Bottom of the lowest band, from local energies, in a face-centred orthorhombic lattice with space group Fdd2

A particle in the infinite continuum has H = −∇² + V, where

V = 4 C₁ + 2 C₂
C₁ = cos(x + y) cos z + cos(x − y) sin z
C₂ = cos 2x cos 2z

The coordinates are the phases bᵢ·r of the conventional cell's reciprocal basis, so ∇² = ∂x² + 1.5∂y² + 2∂z², with energies in units of ħ²b₁²/2m. Reciprocal vectors G = (h, j, l) have integer entries that are all even or all odd, and |G|² = h² + 1.5j² + 2l². Bound the least energy E₀, which is measured from V's mean.

Bounds are rounded outwards (lower ones down, upper ones up). Percentages come from the printed numbers.

Term by term V ≥ −(4×2 + 2×1) = −10, and subdividing the cell proves V ≥ v = −6.67. To improve on E₀ ≥ −6.67, write H = (∇ + ∇S)†·(∇ + ∇S) + ε, with S real and periodic. Here ε = V + ∇²S − |∇S|² is the local energy of exp(−S). The first term is nonnegative and annihilates exp(−S), so min ε ≤ E₀ ≤ max ε (Barta).

Build S from C₁ and C₂. Each symmetrized wave C below has −∇²C = tC, so its coefficient in ∇Cᵢ·∇Cⱼ is that in CᵢCⱼ times (tᵢ + tⱼ − t)/2.

wave | t | size at most
C₁ | 4.5 | 2
C₂ | 12 | 1
C₃ = cos(x + y) sin z − cos(x − y) cos z | 4.5 | 2
C₄ = cos 2x cos 2y | 10 | 1
C₅ = cos 2x sin 2z | 12 | 1
C₆ = cos(3x + y) cos z − cos(3x − y) sin z | 12.5 | 2
C₇ = cos 2y sin 2z | 14 | 1
C₈ = cos 4x | 16 | 1
C₉ = sin 2x sin 2y cos 2z | 18 | 1
C₁₀ = cos(x + y) sin 3z + cos(x − y) cos 3z | 20.5 | 2
C₁₁ = cos(3x + y) cos 3z + cos(3x − y) sin 3z | 28.5 | 2
C₁₂ = cos 4z | 32 | 1
C₁₃ = cos 4x cos 4z | 48 | 1

C₁² = 1/2 + (1/2) C₄ + (1/2) C₅ + (1/2) C₇ − (1/2) C₉, so |∇C₁|² = 9/4 − (1/4) C₄ − (3/4) C₅ − (5/4) C₇ + (9/4) C₉
C₁C₂ = −(1/4) C₃ + (1/4) C₆ + (1/4) C₁₀ + (1/4) C₁₁, so ∇C₁·∇C₂ = −(3/2) C₃ + (1/2) C₆ − (1/2) C₁₀ − (3/2) C₁₁
C₂² = 1/4 + (1/4) C₈ + (1/4) C₁₂ + (1/4) C₁₃, so |∇C₂|² = 3 + C₈ − C₁₂ − 3 C₁₃

For S = s₁C₁ + s₂C₂, ε has mean −2.25 s₁² − 3 s₂², and its terms include C₁ times 4 − 4.5 s₁ and C₂ times 2 − 12 s₂.

The coefficients 8/9 and 1/6 would make ∇²S cancel V. Tuned for a term-by-term estimate, S = 0.47 C₁ + 0.16 C₂ gives
ε = −0.573825 + 1.885 C₁ + 0.08 C₂ + 0.2256 C₃ + 0.055225 C₄ + 0.165675 C₅ − 0.0752 C₆ + 0.276125 C₇ − 0.0256 C₈ − 0.497025 C₉ + 0.0752 C₁₀ + 0.2256 C₁₁ + 0.0256 C₁₂ + 0.0768 C₁₃.
The waves add up to at most 6.176 in size, so E₀ ≥ −6.75, which is no better than v.

Tuned for the true minimum, S = 0.52 C₁ + 0.15 C₂ gives
ε = −0.6759 + 1.66 C₁ + 0.2 C₂ + 0.234 C₃ + 0.0676 C₄ + 0.2028 C₅ − 0.078 C₆ + 0.338 C₇ − 0.0225 C₈ − 0.6084 C₉ + 0.078 C₁₀ + 0.234 C₁₁ + 0.0225 C₁₂ + 0.0675 C₁₃.
At (0, 0, 3π/2), ε ≈ −2.40, and subdivision proves −2.63 ≤ ε ≤ 2.4 everywhere.

Since min ε is concave in S, it can be maximized numerically, and then proved by subdivision. The listed waves join S in order of their terms' sizes in the last ε above. The shortfall is measured from the upper end of −1.564 ≤ E₀ ≤ −1.563, which Ritz's method and a Schur complement give in 474 fully symmetric functions (the ground state is positive, so it has that symmetry).

waves in S | rounded coefficients of C₁, C₂ | E₀ ≥ | relative shortfall | time
C₁ and C₂ | 0.51, 0.15 | −2.62 | 68% | 0.1 s
+ C₃, C₉ | 0.59, 0.13 | −2.34 | 50% | 0.2 s
+ C₅, C₇, C₁₁ | 0.69, 0.14 | −1.95 | 25% | 3.1 s
+ C₄, C₆, C₈, C₁₀, C₁₂, C₁₃ | 0.68, 0.16 | −1.82 | 16% | 1.0 s
+ 13 more from the previous row's ε | 0.72, 0.16 | −1.72 | 10% | 1.0 s

Second-order perturbation theory gives −4²×(1/2)/4.5 − 2²×(1/4)/12 ≈ −1.861, which is provably too low, by about 19% of |E₀|.

Scale V by λ, and compare the first row's bound and relative shortfall with those of the Schur complement on the 6 functions of least t, which lowers λV among the rest to a floor proved afresh for each λ. Barta's bounds use the unrounded coefficients.

λ | E₀ at most | floor of λV | rounded coefficients in S | Barta | Schur
0.25 | −0.114613 | −1.67 | 0.19, 0.044 | −0.268 (134%) | −0.114662 (0.043%)
1 | −1.563 | −6.67 | 0.51, 0.15 | −2.62 (68%) | −1.603 (2.6%)
4 | −13.3 | −26.7 | 1.1, 0.42 | −16.9 (27%) | −19.7 (48%)
16 | −77.4 | −107 | 2.3, 0.98 | −84.9 (9.7%) | −115.5 (49%)

Barta's bound is the higher only at λ = 4 and 16.